Ground state of 6 logarithmic charges on the interval (−1, 2) beside 3 fixed charges

6 classical unit charges move on the interval (−1, 2), with the pair energy −ln|x − x′|. Each also has the energy U(x) = −2 ln|x + 1| − (3/2) ln|x| − (1/2) ln|x − 2|, from a charge 2 fixed at −1, a charge 3/2 fixed at 0 and a charge 1/2 fixed at 2. Find the lowest energy E₀, and how many charges lie on each side of 0.

Bounds, including the cost of any other n, are rounded outwards (lower ones down, upper ones up). Gaps come from the printed bounds.

With the order fixed, and the number n of charges left of 0, every term is convex, so the energy lies above its tangent plane and a stationary point is that sector's minimum. Following Stieltjes, let y = Π(x − x_i). The force on x_i from the other mobile charges is y″/(2y′), and must equal U′ = −2/(x + 1) − (3/2)/x − (1/2)/(x − 2). So (x³ − x² − 2x)y″ + (8x² − 10x − 6)y′ vanishes at all 6 zeros of y, and is a multiple of y. The leading power fixes the factor as 78x + λ, with λ still free.

Moving 78xy to the left leaves a tridiagonal eigenvalue problem for λ:
1 ↦ −78x
x ↦ −70x² − 10x − 6
x² ↦ −60x³ − 22x² − 16x
x³ ↦ −48x⁴ − 36x³ − 30x²
x⁴ ↦ −34x⁵ − 52x⁴ − 48x³
x⁵ ↦ −18x⁶ − 70x⁵ − 70x⁴
x⁶ ↦ −90x⁶ − 96x⁵
The leading minors of λ minus this matrix, by the three-term recursion, are
λ
λ² + 10λ − 468
λ³ + 32λ² − 1368λ − 10296
λ⁴ + 68λ³ − 2016λ² − 77544λ + 471744
λ⁵ + 120λ⁴ − 784λ³ − 256104λ² − 408672λ + 48252672
λ⁶ + 190λ⁵ + 5236λ⁴ − 472824λ³ − 13537872λ² + 204200352λ + 2254936320
λ⁷ + 280λ⁶ + 20608λ⁵ − 208944λ⁴ − 54737280λ³ − 571660416λ² + 21339153216λ + 119563651584

The last has 7 real roots. Each gives a y with a different n, as isolating its zeros in interval arithmetic shows, so every sector is covered. Σx and E use the unrounded zeros.
λ | Σx | zeros | n | E, at least
−141.265 | −2.848 | −0.879, −0.733, −0.559, −0.379, −0.214, −0.084 | 6 | 33.2840
−99.807 | −0.545 | −0.855, −0.681, −0.48, −0.28, −0.113, 1.864 | 5 | 17.9814
−63.384 | 1.479 | −0.823, −0.614, −0.378, −0.16, 1.54, 1.914 | 4 | 7.2940
−31.972 | 3.224 | −0.781, −0.524, −0.243, 1.177, 1.66, 1.935 | 3 | 0.5011
−5.227 | 4.71 | −0.723, −0.393, 0.824, 1.336, 1.72, 1.946 | 2 | −2.9455
18.594 | 6.033 | −0.627, 0.523, 1, 1.427, 1.757, 1.953 | 1 | −3.427612
43.06 | 7.392 | 0.318, 0.711, 1.123, 1.496, 1.786, 1.958 | 0 | −0.9364
Each sector attains its E, so −3.427612 ≤ E₀ ≤ −3.427611, with n = 1. Any other n costs at least 0.48 more. For n = 1, y ≈ x⁶ − 6.033x⁵ + 12.90x⁴ − 10.17x³ − 1.065x² + 4.975x − 1.606.

Cluster bounds, for comparison. Averaging over all subsets of m charges, E is 30/(m(m − 1)) times the mean energy of a subset in the weaker field tU, with t = (m − 1)/5. The same equation gives a subset's minimum. The last column is the gap per pair, relative to the unit coupling.
m | t | best positions | minimum | factor | lower bound | gap
2 | 1/5 | −0.584, 1.859 | −0.88628 | 15 | −13.295 | 66%
3 | 2/5 | −0.608, 1.12, 1.911 | −1.78346 | 5 | −8.918 | 37%
4 | 3/5 | −0.618, 0.79, 1.505, 1.933 | −2.55789 | 5/2 | −6.395 | 20%
5 | 4/5 | −0.624, 0.622, 1.203, 1.67, 1.945 | −3.12092 | 3/2 | −4.682 | 8.4%